Magnetization steps of spins 1/2 on a rectified pentagonal prism

All 15 sites have spin s = 1/2. H = Σ J Sᵢ·Sⱼ over 30 bonds:
J = 1 on the path 1–2–…–15, 1–3, 1–7, 1–15, 2–5, 2–6, 3–12, 4–10, 4–12, 5–10, 6–8, 7–15, 8–14, 9–11, 9–14, 11–13, 13–15
Bound the lowest energy E(S) of each total spin. With M the total Sᶻ, which M are provably the ground state's in H − hM?

Bounds on E(S) are rounded outwards (lower ones down, upper ones up). Gaps, steps and percentages come from the printed numbers.

The polarized state has E(15/2) = 30×0.25 = 7.5. A magnon Σ uᵢS⁻ᵢ lowers this by ε if εuᵢ = Σⱼ J sⱼ(uᵢ − uⱼ). Here Σⱼ J sⱼ is 2 on every site, which leads to ε(ε − 1)(ε − 3)⁵(ε² − (5/2)ε + 5/4)²(ε² − (9/2)ε + 19/4)² = 0. The largest ε is 3 (5-fold). Magnons are bosons whose hard cores and SᶻSᶻ repulsion (J > 0) only raise the energy, so E(15/2 − k) ≥ 7.5 − 3k, and ε is the saturation field. A mode with this ε has u = 1 on {1,6} and −1 on {2,7}, and 0 elsewhere. Another lives on {4,10,11,12}. No bond joins these sets, so the bound is attained for k ≤ 2, and M jumps by at least 2 at h = 3.

For S = 7/2, split H − 3M into solvable pieces and their symmetry images, whose minima add up to a lower bound. S(A) sums the spins on the sites A. M′ is a piece's own M:
  0.5 S(1,2,3)² − 1.5M′ is least at spin 1/2: 0.5×0.75 − 1.5×(1/2) = −0.375 [10 images]
The pieces' fields total 2×1.5 = 3 on every site. Subtract the squares' s(s+1) terms, 11.25. The sum is −10×0.375 − 11.25 = −15, so at M = S, E(S) ≥ −15 + 3S.

A moment bound minimizes ⟨H⟩ requiring only ⟨O†O⟩ ≥ 0 for spin polynomials O of a given degree (at degree 3, scalars and vectors on connected sites), and that S² acts as S(S+1) in the moments used. From degree 2 it also uses two facts about a sector's lowest state: ⟨[H, Sᵢ·Sⱼ×Sₖ]⟩ = 0, and ⟨[O, [H, O]]⟩ ≥ 0 for O = Σ c Sᵢ·Sⱼ. At S = 7/2 the sizes are 10 (<0.1 s), 251 (0.3 s) and 1243 (2 s) moments. Certified bounds on E(S), with the pieces retuned for each S:
S | multiplets | magnons ≥ | pieces ≥ | degree 1 ≥ | degree 2 ≥ | degree 3 ≥ | trial ≤
13/2 | 14 | 4.500 | 4.500 | −1.501 | 4.178 | 4.480 | 4.500
11/2 | 90 | 1.500 | 1.500 | −4.101 | 1.014 | 1.427 | 1.500
9/2 | 350 | −1.500 | −1.500 | −6.301 | −1.797 | −1.494 | −1.375
7/2 | 910 | −4.500 | −4.500 | −8.101 | −4.068 | −3.876 | −3.661
5/2 | 1638 | −7.500 | −7.500 | −9.501 | −5.755 | −5.567 | −5.380
3/2 | 2002 | −10.500 | −7.500 | −10.501 | −6.719 | −6.462 | −6.088
1/2 | 1430 | −13.500 | −7.500 | −11.101 | −7.132 | −6.870 | −6.577

Relative to the spectrum's width, about 7.5 + 6.577 = 14.077, the worst gaps to the trial energies are 49% for magnons (at S = 1/2), 15% for pieces (at S = 5/2), 43% for degree 1 (at S = 13/2), 4.5% for degree 2 (at S = 3/2) and 2.7% for degree 3 (at S = 3/2).

M = S is lowest wherever its trial energy − hS is below the lower bound − hS′ of every other spin S′. That proves these steps below saturation:
  M = 1/2 between h = 0 and −6.462 + 6.577 = 0.115
  M = 5/2 between h = −5.38 + 6.462 = 1.082 and −3.876 + 5.38 = 1.504
  M = 7/2 between h = −3.661 + 5.567 = 1.906 and −1.494 + 3.661 = 2.167
  M = 9/2 between h = −1.375 + 3.876 = 2.501 and 1.5 + 1.375 = 2.875
  M = 11/2 between h = 1.5 + 1.494 = 2.994 and 4.5 − 1.5 = 3
The widest of these, at 1/3 of the full M, spans 14% of the saturation field. The table leaves M = 3/2 undecided.